The hyperfine ground state of a manganese ion with 19 nuclei

A spin 3/2, S₁, has H = Σ A S₁·I (model values, MHz) with 1 × ⁵⁵Mn (I = 5/2, A = 60), 2 × ¹H (I = 1/2, A = 24), 12 × ³⁵Cl (I = 3/2, A = 15) and 4 × ³⁵Cl (I = 3/2, A = −6). Bound the lowest energy E₀.

Bounds are rounded outwards (lower ones down, upper ones up), term by term in the sums for δ and for the coupled state. Errors come from the printed bounds.

E₀ is at least the sum of the minima of H's parts, and for spins a ≤ b a dot product lies between −a(b+1) and ab. Nucleus by nucleus, E₀ ≥ −60×(3/2)×(5/2 + 1) − 2×24×(1/2)×(3/2 + 1) − 12×15×(3/2)×(3/2 + 1) − 4×6×(3/2)×(3/2) = −1104.

Call the groups' total spins S₂ to S₅. A star of bonds has no sign problem, so by Perron–Frobenius the ground state has each at its largest size, K = 5/2 for S₂, 2×1/2 = 1 for S₃, 12×3/2 = 18 for S₄ and 4×3/2 = 6 for S₅. Lieb–Mattis gives its total spin, S = |5/2 + 1 + 18 − 6 − 3/2| = 14. The collinear state gives E₀ ≤ −(3/2)×(60×5/2 + 24×1 + 15×18 + 6×6) = −720, and group by group E₀ ≥ −60×(3/2)×(5/2 + 1) − 24×1×(3/2 + 1) − 15×(3/2)×(18 + 1) − 6×(3/2)×6 = −856.5.

Slice the couplings into nested layers, each with one coupling to a sum of spins S(…):
  36 S₁·S₂ ≥ −36×(3/2)×(5/2 + 1) = −189
  9 S₁·S(2,3) ≥ −9×(3/2)×(7/2 + 1) = −60.75
  15 S₁·S(2,3,4) ≥ −15×(3/2)×(43/2 + 1) = −506.25
  −6 S₁·S₅ ≥ −6×(3/2)×6 = −54
So E₀ ≥ −810.

The negative couplings give at least −54, and the positive ones can be treated better. Split S₁ into 3 spins 1/2, and minimize each alone. For spin 1/2 and A > 0 the ground state has every group up and the central spin down, mixed with single flip-flops. Its energy is −ΣAK/2 − δ, where the secular equation reads δ = Σ A²K/(2ΣAK + 2δ − A). Here 2ΣAK = 888 and A²K = 60²×5/2 = 9000, 24²×1 = 576, 15²×18 = 4050. The right side falls with δ, so upper and lower bounds alternate, starting from half the largest A:
  δ ≤ 30 gives δ ≥ 9000/888 + 576/924 + 4050/933 ≥ 10.13 + 0.62 + 4.34 = 15.09
  δ ≥ 15.09 gives δ ≤ 9000/858.18 + 576/894.18 + 4050/903.18 ≤ 10.49 + 0.65 + 4.49 = 15.63
  δ ≤ 15.63 gives δ ≥ 9000/859.26 + 576/895.26 + 4050/904.26 ≥ 10.474 + 0.643 + 4.478 = 15.595
  δ ≥ 15.595 gives δ ≤ 9000/859.19 + 576/895.19 + 4050/904.19 ≤ 10.475 + 0.644 + 4.48 = 15.599
So E₀ ≥ −54 − 3×(888/4 + 15.599) = −766.797.

From above, couple spins of sizes a and b to c (a ⊗ b → c), step by step. In a coupled state Sᵢ acts as gᵢS(X) (projection theorem), with g = 1 at first. Joining X to Y adds the energy G times the product S(X)·S(Y), where G = Σ A gᵢgⱼ over the bonds between them:
  Align S(3,4) to 19: g = 1/19 for spin 1 and 18/19 for spin 18.
  S(3,4) with S₅, 19 ⊗ 6 → 13: product (182 − 380 − 42)/2 = −120, G = 0, energy 0; g scales by (380 − 120)/182 = 10/7 and −3/7.
  S₂ with S(3,4,5), 5/2 ⊗ 13 → 31/2: product (255.75 − 8.75 − 182)/2 = 32.5, G = 0, energy 0; g scales by (8.75 + 32.5)/255.75 = 5/31 and 26/31.
  S₁ with S(2,3,4,5), 3/2 ⊗ 31/2 → 14: product (210 − 3.75 − 255.75)/2 = −24.75, G = 60×(5/31) + 24×(260/4123) + 15×(4680/4123) − 6×(−78/217) > 30.3739, energy < −751.75.
So E₀ ≤ −751.75, with S = 14.

Diagonalizing 777 states certifies −764.12 ≤ E₀ ≤ −764.11 MHz. Measured from the upper end, and relative to the 44.11 that it gains below the collinear state, the errors are 771% for nuclei, 209% for groups, 104% for layers, 6.1% for δ and 28% for the coupled state. At total Sᶻ = 14, ⟨Sᶻ⟩ ≈ −1.371 for S₁, 2.377 for S₂, 0.973 for S₃, 17.619 for S₄ and −5.598 for S₅.